Which operators carry a lower bound: 6 electrons in 5 orbitals of the anion N[C-]=C=C=[SiH2]

The anion C₃H₄NSi⁻ (SMILES N[C-]=C=C=[SiH2], with its heavy atoms numbered from the left). Bond lengths in Å: C2–C3 1.23; C4–Si 1.72. We keep 6 electrons in 5 delocalized RHF/6-31G orbitals, named by their main parts, and freeze the other 38. Filled in the mean field: 1 = π(C2–C3), 2 = sp(C4), 3 = π(C4–Si). Empty: 4 = π*(C4–Si) − π*(C2–C3), 5 = π*(C4–Si) + π*(C2–C3).

Let a_p and b_p remove an up and a down electron from orbital p, and E_pq = a_p†a_q + b_p†b_q. Then H = Σ h_pq E_pq + ½ Σ (pq|rs) (E_pq E_rs − δ_qr E_ps) is defined by these rounded integrals, with h_pq = h_qp and (pq|rs) = (qp|rs) = (rs|pq). Any others are set to zero. That can drop small repulsion integrals, apart from their mean field, which we add to h. With that and the rounding, this H is only a model of the active space. Energies are in millihartree.
h11 = −1693, h22 = −1868, h33 = −1335, h44 = −1345, h55 = −1236, h12 = −3, h13 = −48, h14 = −231, h15 = 57, h23 = 5, h24 = 4, h34 = −228, h35 = −203, h45 = −159
(11|11) = 418, (11|22) = 296, (11|33) = 244, (11|44) = 299, (11|55) = 413, (22|22) = 541, (22|33) = 280, (22|44) = 336, (22|55) = 326, (33|33) = 284, (33|44) = 280, (33|55) = 255, (44|44) = 324, (44|55) = 324, (55|55) = 434
(12|12) = 9, (13|13) = 51, (14|14) = 59, (15|15) = 86, (23|23) = 13, (24|24) = 23, (25|25) = 17, (34|34) = 74, (35|35) = 41, (45|45) = 100
(11|12) = −2, (11|13) = −56, (11|14) = 16, (11|15) = −48, (11|34) = 72, (11|35) = 26, (11|45) = −47, (22|12) = 4, (22|13) = 43, (22|14) = 84, (22|15) = 9, (22|23) = −3, (22|24) = −2, (22|34) = 70, (22|35) = 77, (22|45) = 92, (33|13) = 27, (33|14) = 19, (33|15) = 3, (33|34) = −8, (33|35) = 18, (33|45) = 39, (44|13) = 12, (44|14) = 30, (44|15) = 19, (44|34) = 43, (44|35) = 28, (44|45) = 32, (55|13) = −48, (55|14) = 18, (55|15) = −29, (55|34) = 83, (55|35) = 29, (55|45) = −40
(12|13) = 2, (12|14) = 2, (12|23) = 9, (12|24) = 13, (12|25) = 9, (12|45) = 3, (13|14) = 34, (13|15) = 8, (13|34) = −21, (13|35) = 22, (13|45) = 64, (14|15) = −27, (14|34) = 11, (14|35) = 46, (14|45) = 59, (15|34) = 22, (15|35) = −23, (15|45) = 2, (23|24) = 15, (23|25) = 13, (23|45) = −2, (24|25) = 18, (24|45) = −2, (34|35) = 17, (34|45) = −14, (35|45) = 45

E₀ is the lowest energy of this finite-basis H for 6 electrons with total spin 0. ⟨H⟩ is linear in the moments γ_pq = ⟨E_pq⟩ and Γ(pq|rs) = ⟨E_pq E_rs⟩ − δ_qr γ_ps, the spin-free one- and two-electron reduced density matrices (RDMs). As H is real, we can take the state to be real, with γ_pq = γ_qp and Γ(pq|rs) = Γ(rs|pq) = Γ(qp|sr). Minimizing ⟨H⟩ over all values of the moments that meet a chosen set of necessary conditions is a semidefinite program, and gives a lower bound (the variational 2-RDM method, or bootstrap).

Our operators are the excitations E_pq, the triplet excitations M_pq = √6 b_p†a_q, the singlet pairs S_pq = b_q a_p + b_p a_q, the triplet pairs T_pq = √6 a_q a_p, the hole pairs S† and T†, and c_p = √2 a_p and c†. The square roots only clear fractions. Averaging a state over all directions of its spin leaves γ and Γ unchanged, so we always do so, for trial states too. Then γ and Γ determine the averages of our operators' products. Normal ordering gives
⟨E_pq†E_rs⟩ = δ_pr γ_qs + Γ(qp|rs)
⟨M_pq†M_rs⟩ = 3δ_pr γ_qs − Γ(qp|rs) − 2Γ(qs|rp)
⟨S_pq†S_rs⟩ = Γ(pr|qs) + Γ(ps|qr)
⟨T_pq†T_rs⟩ = Γ(pr|qs) − Γ(ps|qr)
For holes, add 2δ_pq w_rs + 2δ_rs w_pq − δ_ps w_rq − δ_rq w_ps to each Γ(pq|rs), where w = δ − γ.

The N-representability conditions that we impose are:
- Sum rules, two for the number of electrons and one for the total spin: Σ γ_pp = 6, Σ_r Γ(pq|rr) = 5γ_pq and Σ_r Γ(pr|rq) = −γ_pq.
- Box bounds: 0 ≤ γ_pp ≤ 2, 0 ≤ Γ(pp|qq) ≤ 4, and any other γ is within ±1 and Γ within ±2.
- ⟨A†A⟩ ≥ 0 for each single operator A above.
- The square O†O has ⟨O†O⟩ ≥ 0 for every real combination O of the operators in a chosen basis, so that their moment matrix ⟨A†B⟩ is positive semidefinite. It has a block for each type of operator, and the constant 1 counts as type E. Complete blocks give the P (S, T), Q (S†, T†) and G (E, M) conditions.

This H is small enough to diagonalize, so we do that first. To make a trial state, we take the main kets of the exact lowest state, and optimize and round their amplitudes. This trial state, which we don't normalize, gives an upper bound. In its kets, pq creates the singlet pair a_p†b_q† + a_q†b_p†, and pp creates a_p†b_p†.
ψ = 200|11 22 33⟩ − 38|11 22 44⟩ − 17|22 33 55⟩ + 15|13 22 45⟩ − 12|22 33 44⟩ + 9|11 22 34⟩ − 7|11 33 44⟩ − 6|11 22 55⟩ + 6|15 22 34⟩ + 6|22 33 45⟩ − 5|11 33 45⟩ + 5|22 44 55⟩ − 4|11 22 45⟩ − 4|13 22 55⟩ − 3|11 33 55⟩ + 3|13 22 44⟩ + |15 22 33⟩ − |22 34 55⟩
Its energy is U ≈ −5457.169, and its correlation energy, counted from its first ket, is 42. The orbitals hold 1.96, 1.99, 1.91, 0.10 and 0.04 electrons. By the gap we mean U minus the lower bound, and by a gain or loss a rise or fall of the lower bound. We also use E₀ to judge our progress and decide when to stop.

We start with all 111 operators in the basis. The bound is then −5459.617, and the gap is 2.448. Adding the T1 and T2 conditions as well, ⟨O†O + OO†⟩ ≥ 0 for every cubic O, would leave 0.333. The question is which of our operators the bound needs, if we let the gap grow to a limit of about 16. Choices are made before rounding, and ties or very near ties are broken arbitrarily. Gains, losses and computed bounds follow from the rounded gaps, so a very small gain or loss shows as zero. Moments, matrix entries, weights and other diagnostics are each rounded from unrounded values, so they can disagree in the last digits, or show as zero when small. Numbers are computed in floating point unless they are called proved. Proved bounds are rounded outwards, and the windows between them come from the printed numbers, as do percentages. By the minimizer we mean the optimal moments, taken near their analytic centre if they aren't unique.

Leaving aside the smallest blocks:
block | operators | gap without it | gap with no other block
E | 26 | 19.22 | 43.6
M | 25 | 4.67 | 735
S | 15 | 3.36 | 2025
S† | 15 | 5.56 | 2027
T | 10 | 2.448 | 7868
T† | 10 | 2.682 | 7840

The dual solution is a certificate: it writes ⟨H⟩ as the bound plus nonnegative terms, such as weighted squares. A term's slack is its value in ψ, so the slacks add up to the gap and show where the bound, or ψ, falls short. In a tight certificate, an operator's square can therefore have a large weight only if the operator nearly annihilates ψ. A certificate's split into squares isn't unique, so squares that we quote in different places can come from different splits.

These are some of the certificate's main squares:
weight | operator | slack
109 | E15 − 0.22 E45 + 0.19 E11 − 0.68 + … | 0.17
97 | E11 − 0.94 E45 + 0.9 E55 − 2.56 + … | 0.38
44 | M11 + 0.79 M44 + 0.71 M33 + 0.68 M55 + … | 0.15
38 | M15 − 0.55 M14 − 0.42 M35 − 0.24 M44 + … | 0.21
28 | S11† − 0.72 S15† − 0.48 S13† + 0.34 S33† + … | 0.23
27 | E35 + 0.91 E14 + 0.71 E34 + 0.48 + … | 0.18
9.4 | M34 + 0.77 M14 + 0.65 M35 − 0.23 M43 + … | 0.06
Since E15 takes an electron from the nearly empty orbital 5, it nearly annihilates ψ, and its square averages to only 0.018 there.
Since E45 takes an electron from the nearly empty orbital 5, it nearly annihilates ψ, and its square averages to only 0.051 there.
To see why M34 and M43 go together, note that M34|11 22 44⟩ = −M43|11 22 33⟩. These kets have amplitudes −38 and 200 in ψ, so they cancel in M34 − 0.19 M43. Its square averages to 0.037 in ψ, against 0.24 for M34 alone.

We first remove the whole of blocks T, c and c†, which leaves a gap of 2.448. We then try removing each operator in turn, and drop E12, E22, E23, E32, M12, M21, M22, M23, M32, M52, S12, S23, S24, S25, T12†, T13†, T23† and T45†, which add little. That leaves a gap of 2.528. From here we remove one operator at a time. Removing an operator is like adding an infinite ε to its diagonal entry in the moment matrix. As ε grows, the bound falls at the rate Z, the operator's diagonal entry in the certificate's Gram matrix. But Z shrinks as other operators take over, at first over the range r = −Z/(dZ/dε). So Zr is a rough guide to the loss. It is usually too low, and far too low if the others can't take over fully. One extra solve gives Z and r for every operator, from the interior-point solver's Hessian on the central path at a barrier weight of gap/200. The first time, we try every removal by solving again. After that we try the four with the least Zr, five at random, and those that lost least when last tried. We take the one that loses least, and the tables show it with a random sample of the others that we tried.

Next we remove these, with the gap after each: M42 → 2.536; S25† → 2.567; S24† → 2.583.

With 70 operators left, the gap is 2.583. We try 12 removals, and show 7.
operator | Z | r | Zr | loss
1 | 724 | 0.0017 | 1.2 | 4.28
E24 | 23 | 0.0062 | 0.14 | 0.205
M24 | 1.2 | 0.025 | 0.030 | 0.058
M25 | 1.0 | 0.017 | 0.017 | 0.098
S45 | 21 | 0.0044 | 0.092 | 0.051
S12† | 8.5 | 0.0037 | 0.031 | 0.040
T24† | 24 | 0.0088 | 0.21 | 0.162
We remove S12†, which puts a singlet pair into π(C2–C3) and sp(C4).
The new minimizer has Γ(12|22) = −0.0032 (0.0000 in ψ; coefficient 8 in ⟨H⟩, counting every term with this moment) and Γ(11|12) = 0.006 (0.000 in ψ; coefficient −4 in ⟨H⟩). For A = S12†, B = S22†, C = S13† and D = S11†,
⟨A†A⟩ = 2 − γ11 − γ22 + Γ(11|22) + Γ(12|21) = 0.001
⟨A†B⟩ = −2γ12 + 2Γ(12|22) = −0.008, ⟨B†B⟩ = 4 − 4γ22 + 2Γ(22|22) = 0.014
⟨A†C⟩ = −γ23 + Γ(11|23) + Γ(12|31) = 0.007, ⟨B†C⟩ = 2Γ(12|32) = 0.013, ⟨C†C⟩ = 2 − γ11 − γ33 + Γ(11|33) + Γ(13|31) = 0.031
⟨A†D⟩ = −2γ12 + 2Γ(11|12) = 0.012, ⟨B†D⟩ = 2Γ(12|12) = 0.013, ⟨C†D⟩ = −2γ13 + 2Γ(11|13) = −0.014, ⟨D†D⟩ = 4 − 4γ11 + 2Γ(11|11) = 0.07
So O = A + 0.7B − 0.5C − 0.3D has ⟨O†O⟩ = −0.022, against 0.0007 in ψ.

With 69 operators left, the gap is 2.623. We try 14 removals, and show 8.
operator | Z | r | Zr | loss
M13 | 7.3 | 0.024 | 0.18 | 0.253
M24 | 1.5 | 0.024 | 0.036 | 0.139
M25 | 1.5 | 0.025 | 0.038 | 0.153
S11 | 0.57 | 0.69 | 0.39 | 0.81
S34 | 3.0 | 0.013 | 0.039 | 0.057
S45 | 22 | 0.0046 | 0.10 | 0.062
S23† | 3.9 | 0.0045 | 0.018 | 12.02
T35† | 1.2 | 0.078 | 0.094 | 0.099
We remove S34.
The new minimizer has Γ(35|45) = −0.011 (−0.003 in ψ; coefficient 90 in ⟨H⟩) and Γ(15|15) = −0.202 (−0.168 in ψ; coefficient 86 in ⟨H⟩). For A = S34, B = S55, C = S11 and D = S13,
⟨A†A⟩ = Γ(33|44) + Γ(34|43) = 0.0167
⟨A†B⟩ = 2Γ(35|45) = −0.0229, ⟨B†B⟩ = 2Γ(55|55) = 0.0638
⟨A†C⟩ = 2Γ(13|14) = 0.014, ⟨B†C⟩ = 2Γ(15|15) = −0.403, ⟨C†C⟩ = 2Γ(11|11) = 3.89
⟨A†D⟩ = Γ(13|34) + Γ(14|33) = 0.002, ⟨B†D⟩ = 2Γ(15|35) = 0.095, ⟨C†D⟩ = 2Γ(11|13) = −0.01, ⟨D†D⟩ = Γ(11|33) + Γ(13|31) = 1.89
So O = A + B + 0.1C − 0.05D has ⟨O†O⟩ = −0.0091, against 0.016 in ψ.

With 68 operators left, the gap is 2.680. We try 16 removals, and show 6.
operator | Z | r | Zr | loss
M24 | 1.4 | 0.024 | 0.034 | 0.141
M25 | 1.6 | 0.024 | 0.038 | 0.145
M44 | 26 | 0.011 | 0.29 | 0.99
S35 | 6.6 | 0.014 | 0.092 | 0.142
S45 | 16 | 0.0051 | 0.082 | 0.068
T24† | 22 | 0.0090 | 0.20 | 0.146
We remove S45.

With 67 operators left, the gap is 2.748. We try 12 removals, and show 6.
operator | Z | r | Zr | loss
E44 | 20 | 0.070 | 1.4 | 6.02
M11 | 34 | 0.0085 | 0.29 | 0.79
M15 | 35 | 0.022 | 0.77 | 1.53
S13 | 0.065 | 0.91 | 0.059 | 0.078
S14 | 2.7 | 0.020 | 0.054 | 0.069
T14† | 3.8 | 0.016 | 0.061 | 0.061
We remove T14†.
The new minimizer has γ44 = 0.1045 (0.1013 in ψ) and γ12 = 0.0024 (0.0000 in ψ; coefficient −6 in ⟨H⟩). For A = T14†, B = T24†, C = T34† and D = T35†,
⟨A†A⟩ = 6 − 3γ11 − 3γ44 + Γ(11|44) − Γ(14|41) = 0.040
⟨A†B⟩ = −3γ12 + Γ(12|44) − Γ(14|42) = −0.013, ⟨B†B⟩ = 6 − 3γ22 − 3γ44 + Γ(22|44) − Γ(24|42) = 0.004
⟨A†C⟩ = −3γ13 + Γ(13|44) − Γ(14|43) = −0.028, ⟨B†C⟩ = −3γ23 + Γ(23|44) − Γ(24|43) = −0.003, ⟨C†C⟩ = 6 − 3γ33 − 3γ44 + Γ(33|44) − Γ(34|43) = 0.038
⟨A†D⟩ = Γ(13|45) − Γ(15|43) = −0.052, ⟨B†D⟩ = Γ(23|45) − Γ(25|43) = 0.005, ⟨C†D⟩ = −3γ45 + Γ(33|45) − Γ(34|53) = −0.030, ⟨D†D⟩ = 6 − 3γ33 − 3γ55 + Γ(33|55) − Γ(35|53) = 0.21
So O = A + 0.9B + 0.8C + 0.3D has ⟨O†O⟩ = −0.029, against 0.025 in ψ.

Next we remove these, with the gap after each: T35† → 2.825; S14 → 2.908; S35 → 2.918; S13 → 2.947.

With 62 operators left, the gap is 2.947. We try 10 removals, and show 8.
operator | Z | r | Zr | loss
E24 | 22 | 0.0065 | 0.14 | 0.21
E33 | 17 | 0.045 | 0.77 | 3.28
M11 | 33 | 0.0088 | 0.29 | 0.99
M24 | 1.7 | 0.027 | 0.046 | 0.12
M33 | 23 | 0.0084 | 0.19 | 0.74
S11 | 0.30 | 1.5 | 0.45 | 0.70
S15 | 12 | 0.0028 | 0.034 | 0.041
S23† | 6.8 | 0.0035 | 0.024 | 12.06
We remove S15.
The new minimizer has Γ(11|55) = 0.0193 (0.025 in ψ), Γ(11|11) = 1.94, Γ(11|15) = 0.018, Γ(15|15) = −0.201, Γ(15|51) = −0.0193, Γ(15|55) = 0.0003 and Γ(55|55) = 0.031. For O = S15 − 0.2 S55 − 0.03 S11,
⟨O†O⟩ = [Γ(11|55) + Γ(15|51)] + 0.08Γ(55|55) + 0.0018Γ(11|11) − 0.8Γ(15|55) − 0.12Γ(11|15) + 0.024Γ(15|15) = 0.00000 + 0.00248 + 0.00349 − 0.00024 − 0.00216 − 0.00482 = −0.00125, against 0.0057 in ψ.

With 61 operators left, the gap is 2.988. We try 10 removals, and show 5.
operator | Z | r | Zr | loss
M24 | 1.7 | 0.028 | 0.048 | 0.13
M45 | 3.3 | 0.038 | 0.13 | 0.12
S22 | 0.036 | 2.3 | 0.083 | 0.11
S23† | 6.5 | 0.0037 | 0.024 | 12.06
S33† | 25 | 0.021 | 0.53 | 16.31
We remove S22, which takes a singlet pair from sp(C4). That makes S44† matter more: its loss rises from 2.28 to 3.43.

Next we remove M45, which leaves a gap of 3.22.

With 59 operators left, the gap is 3.22. We try 12 removals, and show 6.
operator | Z | r | Zr | loss
E52 | 0.15 | 1.2 | 0.18 | 0.24
M24 | 1.7 | 0.026 | 0.044 | 0.10
M33 | 28 | 0.011 | 0.31 | 0.98
S15† | 10 | 0.0051 | 0.051 | 2.66
S35† | 12 | 0.034 | 0.41 | 52.6
T24† | 27 | 0.011 | 0.30 | 0.18
We remove M24. That makes E33 matter more: its loss rises from 4.33 to 6.16.
The new minimizer has Γ(12|41) = −0.043 (0.00 in ψ; coefficient 4 in ⟨H⟩), γ11 = 1.954, γ44 = 0.109, Γ(11|11) = 1.943, Γ(11|24) = −0.014, Γ(22|44) = 0.203 and Γ(24|42) = −0.10. For O = M24 − 0.9 M11,
⟨O†O⟩ = [3γ44 − 2Γ(22|44) − Γ(24|42)] + 0.81[3γ11 − 3Γ(11|11)] + 1.8[Γ(11|24) + 2Γ(12|41)] = 0.021 + 0.027 − 0.180 = −0.132, against 0.052 in ψ.

Next we remove these, with the gap after each: M54 → 3.45; T24† → 3.72; E52 → 3.93.

With 55 operators left, the gap is 3.93. We try 12 removals, and show 7.
operator | Z | r | Zr | loss
E42 | 0.16 | 1.1 | 0.18 | 0.27
M15 | 29 | 0.032 | 0.93 | 1.48
M25 | 1.7 | 0.033 | 0.056 | 7.95
S15† | 11 | 0.0060 | 0.066 | 36.1
S33† | 33 | 0.035 | 1.2 | 30.6
T15† | 11 | 0.041 | 0.45 | 0.46
T25† | 2.0 | 0.020 | 0.040 | 7.92
We remove E42.
The new minimizer has Γ(24|52) = −0.008 (0.001 in ψ; coefficient 36 in ⟨H⟩) and Γ(25|52) = −0.042 (−0.036 in ψ; coefficient 17 in ⟨H⟩). For A = E25, B = E24 and C = E42,
⟨A†A⟩ = γ55 + Γ(25|52) = 0.0019
⟨A†B⟩ = γ45 + Γ(24|52) = −0.0052, ⟨B†B⟩ = γ44 + Γ(24|42) = 0.016
⟨A†C⟩ = Γ(24|25) = −0.072, ⟨B†C⟩ = Γ(24|24) = −0.08, ⟨C†C⟩ = γ22 + Γ(24|42) = 1.89
So O = A + 0.5B + 0.06C has ⟨O†O⟩ = −0.0059, against 0.0021 in ψ.

With 54 operators left, the gap is 4.20. We try 11 removals, and show 8.
operator | Z | r | Zr | loss
1 | 949 | 0.0091 | 8.6 | 104.1
E53 | 1.7 | 1.4 | 2.4 | 3.89
M25 | 1.7 | 0.037 | 0.063 | 7.94
M31 | 3.0 | 0.13 | 0.39 | 0.45
S33 | 0.27 | 0.70 | 0.19 | 0.36
S23† | 10 | 0.0070 | 0.070 | 19.23
T15† | 11 | 0.041 | 0.45 | 0.45
T25† | 1.8 | 0.026 | 0.047 | 7.90
We remove S33, which takes a singlet pair from π(C4–Si).
The new minimizer has Γ(15|15) = −0.211 (−0.17 in ψ; coefficient 86 in ⟨H⟩), Γ(45|45) = 0.011 (0.020 in ψ; coefficient 100 in ⟨H⟩), Γ(35|35) = −0.095 (−0.06 in ψ; coefficient 41 in ⟨H⟩), Γ(11|11) = 1.94, Γ(13|13) = 0.03, Γ(14|14) = −0.141, Γ(33|33) = 1.89, Γ(34|34) = −0.374, Γ(44|44) = 0.082 and Γ(55|55) = 0.023. For O = S55 + 0.9 S44 + 0.2 S11 + 0.2 S33,
⟨O†O⟩ = 2Γ(55|55) + 1.62Γ(44|44) + 0.08Γ(11|11) + 0.08Γ(33|33) + 3.6Γ(45|45) + 0.8Γ(15|15) + 0.8Γ(35|35) + 0.72Γ(14|14) + 0.72Γ(34|34) + 0.16Γ(13|13) = 0.485 (diagonal) − 0.571 (cross terms) = −0.086, against 0.025 in ψ.

Next we remove these, with the gap after each: S44 → 4.57; S11 → 4.65; S55 → 4.65; T15† → 4.80; M41 → 5.33; M53 → 5.62; M14 → 6.03.

With 46 operators left, the gap is 6.03. We try 10 removals, and show 6.
operator | Z | r | Zr | loss
E24 | 20 | 0.063 | 1.3 | 40.7
E43 | 1.3 | 0.62 | 0.81 | 1.76
M15 | 17 | 0.042 | 0.71 | 1.17
M55 | 34 | 0.045 | 1.5 | 1.76
S23† | 19 | 0.0068 | 0.13 | 19.56
T25† | 1.7 | 0.094 | 0.16 | 7.90
We remove M15.
The new minimizer has Γ(15|15) = −0.25 (−0.17 in ψ; coefficient 86 in ⟨H⟩) and Γ(13|45) = −0.031 (−0.059 in ψ; coefficient 128 in ⟨H⟩). For A = M15, B = M34, C = M43 and D = M51,
⟨A†A⟩ = 3γ55 − 2Γ(11|55) − Γ(15|51) = 0.08
⟨A†B⟩ = −2Γ(13|45) − Γ(15|43) = 0.06, ⟨B†B⟩ = 3γ44 − 2Γ(33|44) − Γ(34|43) = 0.27
⟨A†C⟩ = −2Γ(14|35) − Γ(15|34) = 0.51, ⟨B†C⟩ = −3Γ(34|34) = 1.12, ⟨C†C⟩ = 3γ33 − 2Γ(33|44) − Γ(34|43) = 5.59
⟨A†D⟩ = −3Γ(15|15) = 0.76, ⟨B†D⟩ = −2Γ(14|35) − Γ(15|34) = 0.51, ⟨C†D⟩ = −2Γ(13|45) − Γ(15|43) = 0.06, ⟨D†D⟩ = 3γ11 − 2Γ(11|55) − Γ(15|51) = 5.81
So O = A + 0.7B − 0.2C − 0.2D has ⟨O†O⟩ = −0.21, against 0.031 in ψ.

Next we remove M51, which leaves a gap of 7.54.

With 44 operators left, the gap is 7.54. We try 13 removals, and show 8.
operator | Z | r | Zr | loss
E14 | 80 | 0.077 | 6.2 | 74.0
E24 | 22 | 0.065 | 1.4 | 41.0
E51 | 3.3 | 1.6 | 5.3 | 6.38
M25 | 3.4 | 0.026 | 0.088 | 8.06
M31 | 5.6 | 0.31 | 1.7 | 2.16
M43 | 0.43 | 1.2 | 0.52 | 0.67
S15† | 9.2 | 0.059 | 0.54 | 37.1
T34† | 4.0 | 0.044 | 0.18 | 7.91
We remove M43.
The new minimizer has Γ(44|44) = 0.12 (0.08 in ψ) and Γ(33|44) = 0.08 (0.04 in ψ). For A = M25, B = M34, C = M44 and D = M43,
⟨A†A⟩ = 3γ55 − 2Γ(22|55) − Γ(25|52) = 0.002
⟨A†B⟩ = −2Γ(23|45) − Γ(25|43) = −0.018, ⟨B†B⟩ = 3γ44 − 2Γ(33|44) − Γ(34|43) = 0.284
⟨A†C⟩ = −2Γ(24|45) − Γ(25|44) = −0.008, ⟨B†C⟩ = −3Γ(34|44) = 0.012, ⟨C†C⟩ = 3γ44 − 3Γ(44|44) = 0.053
⟨A†D⟩ = −2Γ(24|35) − Γ(25|34) = −0.028, ⟨B†D⟩ = −3Γ(34|34) = 1.167, ⟨C†D⟩ = 3γ34 − 3Γ(34|44) = 0.237, ⟨D†D⟩ = 3γ33 − 2Γ(33|44) − Γ(34|43) = 5.57
So O = A + 0.7B + 0.6C − 0.17D has ⟨O†O⟩ = −0.020, against 0.045 in ψ.

Next we remove M35, which leaves a gap of 9.90.

With 42 operators left, the gap is 9.90. We try 10 removals, and show 8.
operator | Z | r | Zr | loss
E21 | 29 | 0.059 | 1.7 | 69.1
E43 | 3.2 | 1.0 | 3.2 | 4.76
M13 | 13 | 0.089 | 1.2 | 1.44
M31 | 3.3 | 0.24 | 0.79 | 1.31
M33 | 40 | 0.055 | 2.2 | 2.62
M55 | 29 | 0.062 | 1.8 | 1.43
S23† | 12 | 0.0092 | 0.11 | 23.0
T25† | 1.2 | 0.13 | 0.16 | 7.98
We remove M31, which moves an electron from π(C2–C3) to π(C4–Si) and flips its spin.

Next we remove these, with the gap after each: M13 → 11.69; M55 → 13.00; M33 → 13.02; M11 → 13.09; M44 → 13.15.

Every removal that we try now would take the gap past our limit, so we stop. A check of all the removals shows that the cheapest, of E31, would raise it to 19.61. We end with these 36 operators, for which the bound is −5470.32 and the gap is 13.15:
Block E: all but E12, E22, E23, E32, E42 and E52
Block M: M25, M34
Block S†: all but S12†, S24† and S25†
Block T†: T25†, T34†

Losses don't add. Two operators that can stand in for each other lose more together than the sum, and two that need each other lose less. We try a random 40 of the 459 pairs that share an orbital or a block. These are the three that lose most relative to the sum, the two that lose least, and three more at random:
A | B | without A | without B | without both
E14 | S34† | 78.5 | 63.6 | 245.7
E24 | E33 | 52.1 | 212.5 | 279.2
E24 | E34 | 52.1 | 39.8 | 78.3
E34 | S33† | 39.8 | 44.8 | 296
E34 | S34† | 39.8 | 63.6 | 211.5
E35 | E41 | 71.3 | 14.22 | 78.9
M25 | M34 | 7.90 | 7.90 | 7.90
S15† | S55† | 37.4 | 43.0 | 79.9

The sum-of-squares certificate for the conditions that we chose, rounded to rational numbers and verified in exact arithmetic, proves E₀ ≥ −5470.32. These are some of its main squares:
weight | operator | slack
176 | E15 − 0.25 E55 − 0.19 E35 + 0.3 + … | 1.2
115 | E35 − 0.54 E55 + 0.46 E14 + 1.61 + … | 1.4
103 | E45 − 0.73 E11 + 0.64 E13 + 1.98 + … | 2.4
76 | E34 − 0.54 E33 − 0.41 E44 + 0.62 + … | 1.0
60 | S11† − 0.36 S15† + 0.19 S33† + 0.14 S55† + … | 0.9
48 | S33† − 0.4 S34† + 0.18 S44† − 0.15 S35† + … | 0.4
The sum E33 + E44 counts the electrons in π(C4–Si) and orbital 4 together, and that number fluctuates much less than its parts: its variance is 0.026 in ψ, against 0.16 for E33 alone.

With the trial state, we have proved −5470.32 ≤ E₀ ≤ −5457.16, a window of 13.16, or 31% of ψ's correlation energy. Our earlier diagonalization gave E₀ ≈ −5457.50, so the lower bound is off by 12.82 and the upper by 0.34.